Ground-state bootstrap of a loop of three Josephson junctions

Superconducting islands 1 and 2 and the ground, 0, are joined by the junctions 1–0, 1–2 (area 0.75, flux phase π/2) and 2–0. A junction of the default area, 1, has capacitance C and Josephson energy 4, in units of e²/2C. H = 4nᵀc⁻¹n + V, where c is the capacitance matrix in units of C, nⱼ = −i ∂/∂φⱼ counts Cooper pairs, with no cut-off, and
  V = −4 cos φ₁ − 4 cos φ₂ + 3 sin(φ₁ − φ₂).
Bound the ground energy E₀ on both sides.

Bounds, including derived ones, are rounded outwards (lower ones down, upper ones up). Gaps and growth factors come from the printed numbers.

Here c = [1.75, −0.75; −0.75, 1.75], so the charging energy is 2.8n₁² + 2.4n₁n₂ + 2.8n₂². The ground state is invariant under (φ₁, φ₂) → (−φ₂, −φ₁). For an angle θ, write i[H, θ] = 2κm with [θ, m] = i, and V′ = i[m, V]. The stationarity of m sin tθ is the recursion 2κt⟨m cos tθ m⟩ = ⟨V′ sin tθ⟩ − ½κt³⟨cos tθ⟩. For instance, at t = 1:
  θ = φ₁: κ = 2.8, m = (7n₁ + 3n₂)/7, V′ = (28 sin φ₁ + 12 sin φ₂ + 12 cos(φ₁ − φ₂))/7
    ⟨m cos θ m⟩ = (70 − 49⟨cos φ₁⟩ + 30⟨sin φ₂⟩ − 70⟨cos 2φ₁⟩ − 30⟨cos(φ₁ + φ₂)⟩ + 30⟨cos(φ₁ − φ₂)⟩ + 30⟨sin(2φ₁ − φ₂)⟩)/196
  θ = φ₁ − φ₂: κ = 3.2, m = 0.5n₁ − 0.5n₂, V′ = 2 sin φ₁ − 2 sin φ₂ + 3 cos(φ₁ − φ₂)
    ⟨m cos θ m⟩ = (10⟨cos φ₁⟩ + 10⟨cos φ₂⟩ − 16⟨cos(φ₁ − φ₂)⟩ − 10⟨cos(2φ₁ − φ₂)⟩ − 10⟨cos(φ₁ − 2φ₂)⟩ + 15⟨sin(2φ₁ − 2φ₂)⟩)/64

For a real periodic F, H is the local energy ε = (H exp F)/exp F plus a positive form in the operators ∂ⱼ − ∂ⱼF. Take
  F = 0.6 cos φ₁ + 0.6 cos φ₂ − 0.4 sin(φ₁ − φ₂)
  ∂₁F = −0.6 sin φ₁ − 0.4 cos(φ₁ − φ₂)
  ∂₂F = −0.6 sin φ₂ + 0.4 cos(φ₁ − φ₂)
  ε = −1.264 − 2.32 cos φ₁ + 0.384 sin φ₁ − 2.32 cos φ₂ − 0.384 sin φ₂ + 0.504 cos 2φ₁ + 0.432 cos(φ₁ + φ₂) − 0.432 cos(φ₁ − φ₂) + 1.72 sin(φ₁ − φ₂) + 0.504 cos 2φ₂ − 0.384 sin(2φ₁ − φ₂) − 0.384 sin(φ₁ − 2φ₂) − 0.256 cos(2φ₁ − 2φ₂)
A sum of squares proves ε ≥ −5.58, so E₀ ≥ −5.58. With more harmonics,
  F = 0.78 cos φ₁ + 0.78 cos φ₂ − 0.04 cos 2φ₁ + 0.02 cos(φ₁ − φ₂) − 0.45 sin(φ₁ − φ₂) − 0.04 cos 2φ₂
  ε = −2.04608 − 1.66624 cos φ₁ + 0.5616 sin φ₁ − 1.66624 cos φ₂ − 0.5616 sin φ₂ + 0.40376 cos 2φ₁ + 0.7352 cos(φ₁ + φ₂) − 0.66608 cos(φ₁ − φ₂) + 1.56 sin(φ₁ − φ₂) + 0.40376 cos 2φ₂ − 0.17472 cos 3φ₁ − 0.07488 cos(2φ₁ + φ₂) + 0.09984 cos(2φ₁ − φ₂) − 0.5616 sin(2φ₁ − φ₂) − 0.07488 cos(φ₁ + 2φ₂) + 0.09984 cos(φ₁ − 2φ₂) − 0.5616 sin(φ₁ − 2φ₂) − 0.17472 cos 3φ₂ + 0.00896 cos 4φ₁ − 0.00256 cos(3φ₁ − φ₂) + 0.0576 sin(3φ₁ − φ₂) + 0.00768 cos(2φ₁ + 2φ₂) − 0.33104 cos(2φ₁ − 2φ₂) − 0.0288 sin(2φ₁ − 2φ₂) − 0.00256 cos(φ₁ − 3φ₂) + 0.0576 sin(φ₁ − 3φ₂) + 0.00896 cos 4φ₂
Now ε ≥ −5.2, so E₀ ≥ −5.2.

At level L, an operator O combines products of up to L of V's exponentials, and of up to L − 1 with one nⱼ. Every state has ⟨O†O⟩ ≥ 0, and the ground state is stationary and has ⟨O†[H, O]⟩ ≥ 0 too. The least and greatest ⟨H⟩ that they allow bound E₀, by exactly checked semidefinite duals. The gap is from the lower bound to the best trial energy, relative to the energy gained from V, −E₀ ≈ 4.71.

L | operators | lower, from ⟨O†O⟩ alone | lower | upper | gap | seconds
1 | 9 | −5.26 | −5.13 | none | 0.089 | 0.07
2 | 33 | −4.755 | −4.7225 | −3.27 | 0.0020 | 0.4
3 | 75 | −4.7193 | −4.712983 | −4.51 | 8.7×10⁻⁶ | 5

Trial states give E₀ ≤ −4.33 (a product state) and E₀ ≤ −4.712942 (all |nⱼ| ≤ 15). With constraints left out at level 2:

restriction | lower | distance from the best trial energy grows by
no exponential multiplies an nⱼ | −4.82 | ×11
only multiples of one term's angle | −4.728 | ×1.6
no product of two exponentials | −4.784 | ×7.4
no new operator uses φ₁ or φ₂ | −4.94 | ×24
no new operator uses φ₁ − φ₂ | −4.741 | ×2.9

The constraints bound other means too. The last two columns are uncertified.

mean of | certified at level 2, with ⟨H⟩ ≤ the trial energy | an optimum of ⟨O†O⟩ ≥ 0 at level 1 | product state
cos φ₁ | [0.6522, 0.6615] | 0.66 | 0.68
sin(φ₁ − φ₂) | [−0.549, −0.535] | −0.55 | −0.39
n₁² | [0.456, 0.481] | 0.36 | 0.40
n₁n₂ | [−0.197, −0.180] | −0.14 | 0 within 10⁻⁴
cos(φ₁ − φ₂) | [0.409, 0.422] | 0.42 | 0.38

O = −0.8 cos φ₁ − sin φ₁ + 0.8 cos φ₂ − sin φ₂ has zero mean, ⟨O[H, O]⟩ ≤ 7.843 and ⟨O²⟩ ≥ 1.547, so E₁ − E₀ ≤ 5.070 (diagonalization gives 4.259). With a flux phase of 0 on junction 1–2 instead, level 2 and a trial state put E₀ in [−5.752, −5.738], lower by at least 1.02. With a flux phase of π on junction 1–2 instead, level 2 and a trial state put E₀ in [−2.7375, −2.7344], higher by at least 1.97. Second-order perturbation theory gives −7.12, which is provably too low. The harmonic approximation min V + ½Σω, with min V ≈ −9.555 and ω ≈ 5.18, 5.35, gives −4.29, which is provably too high.